Kambe's coupling scheme for a Heisenberg magnet on a triangle with a tail

Site i has spin sᵢ and spin vector Sᵢ (ħ = 1). Find the lowest eigenvalue E₀, and the fields h at which the magnetization jumps when −hΣᵢ Sᵢᶻ is added, for
  (a) H = S₁·S₄ − 2S₂·S₃ + S₂·S₄ + S₃·S₄, with spin 3/2 on sites 1 and 4; 1 on sites 2 and 3
  (b) H = S₁·S₄ + 2S₂·S₃ + S₂·S₄ + S₃·S₄, with all spins 1/2
  (c) H = 2S₁·S₄ + S₂·S₃ + 2S₂·S₄ + 2S₃·S₄, with spin 1/2 on site 1; 3/2 on sites 2, 3 and 4
  (d) H = 3S₁·S₄ + S₂·S₃ + 3S₂·S₄ + 3S₃·S₄, with all spins 3/2

(a) Let A = S₂ + S₃, B = S₁ + A, S = B + S₄. Then
  H = −2S₂·S₃ + B·S₄ = −A² − (1/2)B² + (1/2)S² + 17/8.
These squares commute, a group of spin p has the square p(p + 1), and only the triangle rule ties their spins. For each spin of each group, keep the least sum of the terms within it, with the spins of its two parts that reach it:
  For A, spin 0 gives 0; 1 gives −2; 2 gives −6
  For B, spin 1/2 from (3/2, 2) gives −6 − 3/8 = −51/8; 3/2 from (3/2, 2) gives −6 − 15/8 = −63/8; 5/2 from (3/2, 2) gives −6 − 35/8 = −83/8; 7/2 from (3/2, 2) gives −6 − 63/8 = −111/8
  For S, spin 0 from (3/2, 3/2) gives −63/8; 1 from (5/2, 3/2) gives −83/8 + 1 = −75/8; 2 from (7/2, 3/2) gives −111/8 + 3 = −87/8; 3 from (7/2, 3/2) gives −111/8 + 6 = −63/8; 4 from (7/2, 3/2) gives −111/8 + 10 = −31/8; 5 from (7/2, 3/2) gives −111/8 + 15 = 9/8

So E₀ = −87/8 + 17/8 = −35/4, at total spin 2. Minimizing each square separately would give −47/4, 34% too low. The slopes of the lower convex hull of the last line are the fields: the magnetization jumps to 3 at h = 3, to 4 at h = 4 and to 5 at h = 5.

(b) With the same groups,
  H = 2S₂·S₃ + B·S₄ = A² − (1/2)B² + (1/2)S² − 15/8.
The least partial sums are
  For A, spin 0 gives 0; 1 gives 2
  For B, spin 1/2 from (1/2, 0) gives −3/8; 3/2 from (1/2, 1) gives 2 − 15/8 = 1/8
  For S, spin 0 from (1/2, 1/2) gives −3/8; 1 from (1/2, 1/2) gives −3/8 + 1 = 5/8; 2 from (3/2, 1/2) gives 1/8 + 3 = 25/8

So E₀ = −3/8 − 15/8 = −9/4, at total spin 0. Minimizing each square separately would give −15/4, 67% too low. The magnetization jumps to 1 at h = 1 and to 2 at h = 5/2.

(c) With the same groups,
  H = S₂·S₃ + 2B·S₄ = (1/2)A² − B² + S² − 15/2.
The least partial sums are
  For A, spin 0 gives 0; 1 gives 1; 2 gives 3; 3 gives 6
  For B, spin 1/2 from (1/2, 0) gives −3/4; 3/2 from (1/2, 1) gives 1 − 15/4 = −11/4; 5/2 from (1/2, 2) gives 3 − 35/4 = −23/4; 7/2 from (1/2, 3) gives 6 − 63/4 = −39/4
  For S, spin 0 from (3/2, 3/2) gives −11/4; 1 from (5/2, 3/2) gives −23/4 + 2 = −15/4; 2 from (7/2, 3/2) gives −39/4 + 6 = −15/4; 3 from (7/2, 3/2) gives −39/4 + 12 = 9/4; 4 from (7/2, 3/2) gives −39/4 + 20 = 41/4; 5 from (7/2, 3/2) gives −39/4 + 30 = 81/4

So E₀ = −15/4 − 15/2 = −45/4, at total spin 1 or 2. Minimizing each square separately would give −93/4, 107% too low. The magnetization jumps to 3 at h = 6, to 4 at h = 8 and to 5 at h = 10.

(d) With the same groups,
  H = S₂·S₃ + 3B·S₄ = (1/2)A² − (3/2)B² + (3/2)S² − 75/8.
The least partial sums are
  For A, spin 0 gives 0; 1 gives 1; 2 gives 3; 3 gives 6
  For B, spin 1/2 from (3/2, 1) gives 1 − 9/8 = −1/8; 3/2 from (3/2, 0) gives −45/8; 5/2 from (3/2, 1) gives 1 − 105/8 = −97/8; 7/2 from (3/2, 2) gives 3 − 189/8 = −165/8; 9/2 from (3/2, 3) gives 6 − 297/8 = −249/8
  For S, spin 0 from (3/2, 3/2) gives −45/8; 1 from (5/2, 3/2) gives −97/8 + 3 = −73/8; 2 from (7/2, 3/2) gives −165/8 + 9 = −93/8; 3 from (9/2, 3/2) gives −249/8 + 18 = −105/8; 4 from (9/2, 3/2) gives −249/8 + 30 = −9/8; 5 from (9/2, 3/2) gives −249/8 + 45 = 111/8; 6 from (9/2, 3/2) gives −249/8 + 63 = 255/8

So E₀ = −105/8 − 75/8 = −45/2, at total spin 3. Minimizing each square separately would give −93/2, 107% too low. The magnetization jumps to 4 at h = 12, to 5 at h = 15 and to 6 at h = 18.